The one-dimensional soft-Coulomb model of Be⁺

Three electrons on a continuous line repel by w(r) = 1/√(r² + 1), in atomic units. A nucleus of charge 4 attracts each with v(x) = −4/√(x² + 1). E is the lowest doublet, and E′ the second doublet.

Bounds, including those on v, orbital energies and Onsager's cost, are rounded outwards (lower ones down, upper ones up). Gaps and the percentage recovered come from the printed numbers.

Cutting the line at ±14 with Neumann conditions can only lower E, and v ≥ −0.285 outside. With one, two or three electrons out there, their repulsion dropped and the rest bounded as below, the energy is at least −5.616 − 0.285 = −5.901, −3.210 − 2 × 0.285 = −3.780 or −3 × 0.285 = −0.855. So a lower bound for |x| < 14 holds on the whole line, up to −5.901.

At the nucleus, v(0) = −4. Inside the cuts, orbitals 1 to 8 have energies of at least −3.210, −2.001, −1.335, −0.940, −0.694, −0.531, −0.420, −0.346. Dropping w gives E ≥ −2 × 3.210 − 2.001 = −8.421.

Onsager: w is positive definite, so the three electrons with countercharge 2.2 at 0 have energy ≥ 0, self-terms included. In place of their repulsion, v becomes −1.8/√(x² + 1), at a cost of ½(3 + 2.2²)w(0) ≤ 3.920. The new levels inside the cuts give E ≥ −2 × 1.317 − 0.664 − 3.920 = −7.218, recovering 61% of w's effect (about 1.97).

A preliminary trial state gives E ≤ −6.45. Bazley's inequality w ≥ P[P(w + c)⁻¹P]⁻¹P − c holds for any projection P and shift c > 0. If P keeps the orbital products with energy under the cutoff −6.45 + 3c, all others stay at or above −6.45, and a finite matrix gives the bound. Projected singly, the pairs in the orbitals (1,1,2), even or odd under exchange, would trade means for harmonic means:
pair | number | ⟨w⟩ | 1/⟨1/(w + 0.3)⟩ − 0.3
(1,1) even | 1 | 0.815 | 0.786
(1,2) odd | 1.5 | 0.660 − 0.089 ≈ 0.571 | 0.540
(1,2) even | 0.5 | 0.660 + 0.089 ≈ 0.749 | 0.705
First order is about −8.421 + 0.815 + 1.5 × 0.571 + 0.5 × 0.749 ≈ −6.375. The cutoff −5.55 keeps 30 doublets and gives −6.469. The best trial state's main configurations in the first eight orbitals have these uncertified weights.
orbitals | energy | in that matrix's lowest state | in the best trial state
(1,1,2) | −2 × 3.210 − 2.001 = −8.421 | 0.9271 | 0.9229
(1,1,4) | −2 × 3.210 − 0.940 = −7.360 | 0.0555 | 0.0567
(1,2,3) | −3.210 − 2.001 − 1.335 = −6.546 | 0.0146 | 0.0164
(1,1,6) | −2 × 3.210 − 0.531 = −6.951 | 0.0013 | 0.0015
(1,2,5) | −3.210 − 2.001 − 0.694 = −5.905 | 0.0005 | 0.0006
(1,1,8) | −2 × 3.210 − 0.346 = −6.766 | 0.0003 | 0.0004
all others | – | 0.0007 | 0.0015

Rayleigh–Ritz with walls at ±14 gives upper bounds, and gaps are relative to w's effect, 1.97.
c | cutoff | Neumann states | lower | upper | gap | time
0.3 | −5.55 | 30 | −6.469 | −6.451 | 0.91% | 40 ms
0.7 | −4.35 | 95 | −6.4587 | −6.4532 | 0.28% | 60 ms
1 | −3.45 | 230 | −6.4564 | −6.4536 | 0.14% | 90 ms
1.5 | −1.95 | 655 | −6.45499 | −6.45402 | 0.049% | 0.26 s
With fewer states, Neumann cuts at ±2 give −6.690 inside but only −7.476 outside, and walls there give −5.881. Neumann cuts at ±5 give −6.458 inside and −6.401 outside, and walls there give −6.451. Altogether −6.45499 ≤ E ≤ −6.45402.

The same method encloses the other state.
state | bound without w (inside the cuts) | main orbitals and weight | lower | upper | minus E
second doublet | −7.755 | (1,1,3), 79% | −6.09110 | −6.09030 | [0.36292, 0.36469]

Heavier nuclei give:
nuclear charge | E | E′ − E
5 | [−8.8121, −8.8108] | [0.55582, 0.55813]
6 | [−11.24086, −11.24018] | [0.73672, 0.73796]
8 | [−16.24278, −16.24254] | [1.06650, 1.06750]